Masses 1, 10 and 10 with charges 1, 1 and 2 in a 3D trap, at coupling 0.2

In the 3D continuum (ħ = 1), with no exchange symmetry imposed,
H = p₁²/2 + p₂²/20 + p₃²/20 + r₁²/2 + r₂²/2 + r₃² + 0.2/r₁₂ + 0.4/r₁₃ + 0.4/r₂₃.
Bound the lowest energy E.

Final and intermediate bounds are rounded outwards (lower ones down, upper ones up), with their coefficients rounded in the safe direction. Gaps come from the printed bounds.

1. No repulsion. Dropping the positive repulsion leaves independent oscillators, so E ≥ (3/2)(1 + √10/10 + √5/5) ≥ 2.645.

2. Tangents. By convexity in r², g/r ≥ 3g/(2d) − gr²/(2d³):
d = 1.5: 0.2/r₁₂ ≥ 0.2 − 0.060r₁₂²/2
d = 1.5: 0.4/r₁₃ ≥ 0.4 − 0.119r₁₃²/2
d = 1.1: 0.4/r₂₃ ≥ 0.5454 − 0.301r₂₃²/2
The potential is then at least 1.1454 + Σ Kᵢⱼrᵢ·rⱼ/2, with K = [0.821, 0.06, 0.119; 0.06, 0.639, 0.301; 0.119, 0.301, 1.58].

3. A sum of squares. For symmetric B and the mass matrix M, Σ ‖(∇ⱼ + (Br)ⱼ)ψ‖²/(2mⱼ) ≥ 0 says that the kinetic energy plus r·BM⁻¹Br/2 is at least (3/2)Σ Bᵢᵢ/mᵢ. B = [0.9, 0.05, 0.09; 0.05, 2.47, 0.46; 0.09, 0.46, 3.93] leaves
K − BM⁻¹B = [0.00994, −0.00149, 0.00033; −0.00149, 0.00525, 0.0021; 0.00033, 0.0021, 0.00625],
which is diagonally dominant, hence nonnegative. Dropping it, E ≥ 1.1454 + (3/2)(0.9 + 2.47/10 + 3.93/10) ≥ 3.455.

4. A Gaussian trial state. In exp(−r·Cr/20), ⟨pᵢ²⟩ = 0.15Cᵢᵢ, and each Cartesian component has the covariance 5C⁻¹. A component of rᵢⱼ has the variance σ² = 5(C⁻¹ᵢᵢ + C⁻¹ⱼⱼ − 2C⁻¹ᵢⱼ), and ⟨1/rᵢⱼ⟩ = √(2/π)/σ. Take C = [9, 1, 1; 1, 23, 6; 1, 6, 38], whose leading minors are 9, 206, 7493, with C⁻¹ = [838, −32, −17; −32, 341, −53; −17, −53, 206]/7493.
Kinetic energy: 0.075(9 + 23/10 + 38/10) = 1.1325
Trap: (15/2)(838 + 341 + 2·206)/7493 ≤ 1.5925
Repulsion: √(2997.2/π)·(0.2/√1243 + 0.4/√1078 + 0.4/√653) ≤ 1.0351
So E ≤ 1.1325 + 1.5925 + 1.0351 ≤ 3.761.

Result: 3.455 ≤ E ≤ 3.761. The gap is 27.4% of the trial energy's rise above step 1, 1.116.

Second case. With no exchange symmetry imposed,
H = p₁²/2 + p₂²/20 + p₃²/20 + r₁²/2 + r₂²/2 + r₃² + 0.5/r₁₂ + 1/r₁₃ + 1/r₂₃.

1. No repulsion. As in the last case.

2. Tangents. By convexity in r², g/r ≥ 3g/(2d) − gr²/(2d³):
d = 1.7: 0.5/r₁₂ ≥ 0.4411 − 0.102r₁₂²/2
d = 1.6: 1/r₁₃ ≥ 0.9375 − 0.245r₁₃²/2
d = 1.3: 1/r₂₃ ≥ 1.1538 − 0.456r₂₃²/2
The potential is then at least 2.5324 + Σ Kᵢⱼrᵢ·rⱼ/2, with K = [0.653, 0.102, 0.245; 0.102, 0.442, 0.456; 0.245, 0.456, 1.299].

3. A sum of squares. B = [0.8, 0.09, 0.21; 0.09, 1.9, 0.82; 0.21, 0.82, 3.44] leaves
K − BM⁻¹B = [0.00778, −0.00432, −0.00262; −0.00432, 0.00566, −0.00078; −0.00262, −0.00078, 0.0043],
which is diagonally dominant, hence nonnegative. Dropping it, E ≥ 2.5324 + (3/2)(0.8 + 1.9/10 + 3.44/10) ≥ 4.533.

4. A Gaussian trial state. Take C = [8, 1, 3; 1, 18, 9; 3, 9, 33], whose leading minors are 8, 143, 3963, with C⁻¹ = [513, −6, −45; −6, 255, −69; −45, −69, 143]/3963.
Kinetic energy: 0.075(8 + 18/10 + 33/10) = 0.9825
Trap: (15/2)(513 + 255 + 2·143)/3963 ≤ 1.9948
Repulsion: √(1585.2/π)·(0.5/√780 + 1/√746 + 1/√536) ≤ 2.1949
So E ≤ 0.9825 + 1.9948 + 2.1949 ≤ 5.173.

Result: 4.533 ≤ E ≤ 5.173. The gap is 25.3% of the trial energy's rise above step 1, 2.528.

Third case. With no exchange symmetry imposed,
H = p₁²/2 + p₂²/20 + p₃²/20 + r₁²/2 + r₂²/2 + r₃² + 1/r₁₂ + 2/r₁₃ + 2/r₂₃.

1. No repulsion. As in the last case.

2. Tangents. By convexity in r², g/r ≥ 3g/(2d) − gr²/(2d³):
d = 2: 1/r₁₂ ≥ 0.75 − 0.125r₁₂²/2
d = 1.8: 2/r₁₃ ≥ 1.6666 − 0.343r₁₃²/2
d = 1.6: 2/r₂₃ ≥ 1.875 − 0.489r₂₃²/2
The potential is then at least 4.2916 + Σ Kᵢⱼrᵢ·rⱼ/2, with K = [0.532, 0.125, 0.343; 0.125, 0.386, 0.489; 0.343, 0.489, 1.168].

3. A sum of squares. B = [0.71, 0.11, 0.32; 0.11, 1.66, 0.96; 0.32, 0.96, 3.1] leaves
K − BM⁻¹B = [0.01645, −0.00208, 0.00604; −0.00208, 0.00618, −0.00316; 0.00604, −0.00316, 0.01244],
which is diagonally dominant, hence nonnegative. Dropping it, E ≥ 4.2916 + (3/2)(0.71 + 1.66/10 + 3.1/10) ≥ 6.070.

4. A Gaussian trial state. Take C = [7, 1, 4; 1, 15, 10; 4, 10, 29], whose leading minors are 7, 104, 2156, with C⁻¹ = [335, 11, −50; 11, 187, −66; −50, −66, 104]/2156.
Kinetic energy: 0.075(7 + 15/10 + 29/10) = 0.855
Trap: (15/2)(335 + 187 + 2·104)/2156 ≤ 2.5395
Repulsion: √(862.4/π)·(1/√500 + 2/√539 + 2/√423) ≤ 3.7795
So E ≤ 0.855 + 2.5395 + 3.7795 = 7.174.

Result: 6.070 ≤ E ≤ 7.174. The gap is 24.4% of the trial energy's rise above step 1, 4.529.